O(5) quantum rotors on the plaquette square lattice

Each site of the infinite plaquette square lattice (disjoint 2×2 plaquettes, joined by link bonds) has a unit vector n with 5 components, whose squared angular momentum L² has levels l(l + 3). A site has 2 plaquette bonds and 2 link bonds.
H = ½ Σ L_i² − (3/2) Σ_plaquette n_i·n_j − 0.15 Σ_link n_i·n_j.
Bound the ground-state energy per site, e.

Bounds are rounded outwards (lower ones down, upper ones up). Gaps come from the printed bounds.

Write the coupling as −1.65n·γn, where the matrix γ has 5/11 on plaquette bonds and 1/22 on link bonds. Then −1 ≤ γ ≤ 1, and dropping L² gives e ≥ −1.65. Next give each bond the share |γ_ij| of its ends' kinetic energy. Its ground state is rotation invariant, and there it is |γ_ij| times the pendulum L² − 3.3 cos θ, with cos θ = n_i·n_j, which is tridiagonal on the zonal harmonics C_l, since cos θ C_l = ((l + 3)C_(l+1) + l C_(l−1))/(2l + 3). Its off-diagonal entries are negative, so putting any positive numbers in place of the C_l bounds it by the least ratio of a row's value to its C_l. Successive ratios C_l/C_(l−1) = 0.155, 0.0911, 0.0675, 1, 1, … give at least −0.512. The shares add up to ½ per site, so e ≥ −0.256.

Completing a square gives L_i² ≥ div F_i − F_i² for any tangent field F_i. For a matrix B = b(γ), let F_i be the part of (Bn)_i tangent to the sphere, and s = n_i·(Bn)_i. Then L_i² ≥ 4(B_ii − s) + s² − (Bn)_i², and s² − 4s ≥ −4. What is left of H is a quadratic form in unit vectors, which its extreme eigenvalue bounds, so
e ≥ 2 tr b − 2 − ½ max(b² + 3.3γ),
with the trace taken per site and the maximum over −1 ≤ γ ≤ 1. Closed walks, with steps u = 5/11 and v = 1/22, give tr γ² = 2u² + 2v² = 101/242, tr γ⁴ = 8u⁴ + 20u²v² + 8v⁴ ≈ 0.350 and tr γ⁶ = 32u⁶ + 168u⁴v² + 168u²v⁴ + 32v⁶ ≈ 0.297, while tr γ = tr γ³ = tr γ⁵ = 0.
b = 2.242 − 0.736γ has tr b = 2.242 and b² + 3.3γ = 5.026564 − 0.000224γ + 0.541696γ² ≤ 5.5685, so e ≥ −0.301.
b = 2.24 − 0.771γ − 0.143γ² has tr b ≈ 2.18032 and b² + 3.3γ = 5.0176 − 0.15408γ − 0.046199γ² + 0.220506γ³ + 0.020449γ⁴ ≤ 5.0585, so e ≥ −0.169.
b = 2.216 − 0.745γ − 0.149γ² − 0.053γ³ has tr b ≈ 2.15381 and b² + 3.3γ = 4.910656 − 0.00184γ − 0.105343γ² − 0.012886γ³ + 0.101171γ⁴ + 0.015794γ⁵ + 0.002809γ⁶ ≤ 4.9107, so e ≥ −0.148.
The spherical model's b = √(4.86 − 3.3γ) has tr b ≥ 2.1433 by Gauss quadrature, so e ≥ −0.144.

From above, independent rotors with |ψ|² = exp(κ cos θ) have ⟨cos θ⟩ = m(κ) = I_(5/2)(κ)/I_(3/2)(κ) and energy ½κm − 1.65m². No κ that was tried goes below 0. Let h = 3.3γn. The Jastrow state |ψ|² = exp(½β Σ n·h) has, by parts, the energy (½β − ½)⟨n·h⟩. Take β = 0.46. Given the neighbours, n·h has the mean |h|m(β|h|). As m(x)/x falls, |h| ≤ 3.3, and ⟨h²⟩ ≥ 4.545 by Griffiths' inequality, ⟨n·h⟩ ≥ (303/220)m(1.518) ≥ 0.3931, and e ≤ −0.106. If |ψ|² is the distribution of the directions of correlated Gaussian vectors, the bound is only −0.094.

The table collects the lower bounds, by the degree of b. Gaps to −0.106 are relative to the best trial state's |e|, 0.106.
method | e ≥ | gap | seconds
single bonds | −0.256 | 142% | –
degree 1 | −0.301 | 184% | 0.007
degree 2 | −0.169 | 59% | 0.006
degree 3 | −0.148 | 40% | 0.009
degree 5 | −0.145 | 37% | 0.01
degree 8 | −0.144 | 36% | 0.03
square root | −0.144 | 36% | 0.1
So −0.144 ≤ e ≤ −0.106. Second-order perturbation theory gives −(9/4 + 0.0225)/20 ≈ −0.114, which isn't excluded. Spin waves give −1.65 + 2 × 1.665 ≈ 1.68, above a trial state.

With the coupling scaled, and the better lower bound's gap relative to the size of the upper bound:
factor | e ≥ (bonds) | e ≥ (square root) | e ≤ | state | gap
1/8 | −0.00428 | −0.00223 | −0.00177 | Jastrow | 26%
1/4 | −0.01697 | −0.00890 | −0.00706 | Jastrow | 26%
1/2 | −0.0670 | −0.0357 | −0.0278 | Jastrow | 28%
2 | −0.892 | −0.560 | −0.378 | Gaussian | 48%
4 | −2.71 | −1.94 | −1.42 | Gaussian | 37%
16 | −17.40 | −15.08 | −13.64 | product | 11%